Ising model on the three-layer fcc(100) film, with J₁, J₁′, J₁″ and h

The infinite three-layer fcc(100) film consists of the integer points (x, y, z) with x + y + z even and z = 0, 2 (type A) or 1 (type B), with metric R² = x² + y² + z². Each site has a spin σ = ±1, and H = Σ J σᵢσⱼ − Σ h σᵢ, counting each pair once, with couplings labelled by symmetry class.

class | R² | example | pairs per site
1 | 2 | (0,0,0) to (1,0,1), A–B | 8/3
1′ | 2 | (0,0,0) to (1,1,0), A–A | 4/3
1″ | 2 | (1,0,1) to (0,1,1), B–B | 2/3

Bound the ground-state energy per site, E₀, for (J₁, J₁′, J₁″, h) = (2, 1, 1, 1), (12, 13, 6, 41), (3, 3, 2, 5) and (3, −3, 3, 19).

With spatial averages M = ⟨σ⟩ and C = ⟨σᵢσⱼ⟩, the energy per site is E = (8/3)J₁C₁ + (4/3)J₁′C₁′ + (2/3)J₁″C₁″ − (2/3)hM_A − (1/3)hM_B. An inequality that holds in every state of a small cluster can be averaged over all the cluster's symmetry images. That makes it a linear constraint on these moments in any configuration, periodic or not. Below, a, b, c, … are the values on a cluster's sites, in order, and brackets give the classes of their pairs. Each step adds a constraint that the last optimum violates, and minimizes E again. The steps were picked from a wider search, with the final certificate known.

For (2, 1, 1, 1), E = −(2/3)M_A − (1/3)M_B + (16/3)C₁ + (4/3)C₁′ + (2/3)C₁″. Term by term, E ≥ −25/3 at the moments (M_A, M_B, C₁, C₁′, C₁″) = (1, 1, −1, −1, −1).
On the pair a (0,0,0), b (1,0,1) [types AB; in class 1], L₁ = ⟨(1−a)(1−b)⟩ = 1 − M_A − M_B + C₁ ≥ 0. It was −2 at the last optimum; now linear programming gives E ≥ −23/3 at (1, −1, −1, −1, −1).
On (0,0,0), (1,1,0) [types AA; in class 1′], L₂ = ⟨(1−a)(1−b)⟩ = 1 − 2M_A + C₁′ ≥ 0. It was −2; now E ≥ −22/3 at (0, 0, −1, −1, −1).
On the equilateral triangle a (0,0,0), b (1,1,0), c (1,0,1) [types AAB; ac, bc in class 1; ab in 1′], ⟨(a+b+c)²⟩ = 3 + 4C₁ + 2C₁′ ≥ 1, as the sum is odd, so L₃ = 1 + 2C₁ + C₁′ ≥ 0. It was −2; now E ≥ −5 at (1, −1, −1, 1, −1).
On (0,0,0), (1,0,1), (0,1,1) [types ABB; ab, ac in 1; bc in 1″], (a+b+c)² ≥ 1 gives L₄ = 1 + 2C₁ + C₁″ ≥ 0. It was −2; now E ≥ −11/3 at (1, −1, −1, 1, 1).
The certificate is E + 11/3 = (1/3)L₁ + (1/6)L₂ + (7/6)L₃ + (2/3)L₄ + (4/3)(1 + C₁), in which no term is negative. From above, a search of periodic cells suggests σ = +1 on type A and σ = −1 on type B. Per cell 8 of 8, 0 of 4 and 0 of 2 pairs are antiparallel, which matches the optimum, so E₀ = −11/3.
Relative to the ordering energy (a uniformly random configuration’s energy minus this one’s), 11/3, the gap went 127%, 109%, 100%, 36%, 0, and dropping one constraint reopens it to 18% (L₁), 64% (L₃) or 36% (L₄). Dropping just L₂ costs nothing. For general couplings the multipliers are h/3 on L₁, h/6 on L₂, (8J₁′ − h)/6 on L₃, 2J₁″/3 on L₄ and (8J₁ − 8J₁′ − 4J₁″)/3 on (1 + C₁). Varying J₁′ alone, the proof holds for 1/8 ≤ J₁′ ≤ 3/2.

For (12, 13, 6, 41), E = −(82/3)M_A − (41/3)M_B + 32C₁ + (52/3)C₁′ + 4C₁″. With L₁ to L₄, E ≥ −35 at (0, 1, 0, −1, −1).
On (1,0,1), (0,1,1) [types BB; in class 1″], L₅ = ⟨(1−a)(1−b)⟩ = 1 − 2M_B + C₁″ ≥ 0. It was −2; now E ≥ −283/9 at (1/3, 1/3, −1/3, −1/3, −1/3).
On the regular tetrahedron a (0,0,0), b (1,1,0), c (1,0,1), d (0,1,1) [types AABB; ac, ad, bc, bd in 1; ab in 1′; cd in 1″], ⟨(a+b+c+d−1)²⟩ = 5 − 4M_A − 4M_B + 8C₁ + 2C₁′ + 2C₁″ ≥ 1, so L₆ = 2 − 2M_A − 2M_B + 4C₁ + C₁′ + C₁″ ≥ 0. It was −4/3; now E ≥ −27 at (0, 1, 0, −1, 1).
The certificate is E + 27 = (41/6)L₂ + (7/3)L₃ + (41/6)L₆ + (4/3)(1 + C₁′) + (17/6)(1 − C₁″). Take σ = −1 only where 2x + z ≡ 0 mod 4 (6-site cell). Per cell 8 of 16, 8 of 8 and 0 of 4 pairs are antiparallel, which matches the optimum, so E₀ = −27.
Relative to the ordering energy, 27, the gap went 30%, 16%, 0, and dropping one constraint reopens it to 51% (L₂), 17% (L₃) or 16% (L₆). For general couplings the multipliers are h/6 on L₂, (4J₁ − h)/3 on L₃, h/6 on L₆, (4J₁′ − 4J₁)/3 on (1 + C₁′) and (h − 4J₁″)/6 on (1 − C₁″). Varying h alone, the proof holds for 24 ≤ h ≤ 48. Below 24 the structure is beaten by σ = −1 only where y ≡ 0 mod 2 (6-site cell), with moments (0, 0, 0, −1, −1).

For (3, 3, 2, 5), E = −(10/3)M_A − (5/3)M_B + 8C₁ + 4C₁′ + (4/3)C₁″. With L₁ to L₆, E ≥ −16/3 at (0, 0, 0, −1, −1).
The certificate is E + 16/3 = (5/6)L₂ + (7/3)L₃ + (5/6)L₆ + (1/2)(1 + C₁″). Take σ = −1 only where y ≡ 0 mod 2 (6-site cell). Per cell 8 of 16, 8 of 8 and 4 of 4 pairs are antiparallel, which matches the optimum, so E₀ = −16/3.
Relative to the ordering energy, 16/3, dropping one constraint reopens the gap to 31% (L₂), 69% (L₃) or 15% (L₆). The simpler choice of σ = +1 on type A and σ = −1 on type B has moments (1, −1, −1, 1, 1), so the certificate's nonzero term is 1 + C₁″ = 2, and it lies (1/2)·2 = 1 above the lower bound.

For (3, −3, 3, 19), E = −(38/3)M_A − (19/3)M_B + 8C₁ − 4C₁′ + 2C₁″. With L₁ to L₆, E ≥ −56/3 at (1, 0, 0, 1, −1).
The certificate is E + 56/3 = (19/3)L₁ + (5/6)L₄ + (19/3)(1 − M_A) + 4(1 − C₁′) + (7/6)(1 + C₁″). Take σ = −1 only where 2x + z ≡ 1 mod 4 (6-site cell). Per cell 8 of 16, 0 of 8 and 4 of 4 pairs are antiparallel, which matches the optimum, so E₀ = −56/3.
Relative to the ordering energy, 56/3, dropping one constraint reopens the gap to 13% (L₁). Dropping just L₄ costs nothing. As M_B = −L₁ + (1/2)L₄ + (1 − M_A) − (1/2)(1 + C₁″), any configuration within ε of E₀ has −(3/7)ε ≤ M_B ≤ (3/5)ε.

The searches whose results were kept took 0.4 s.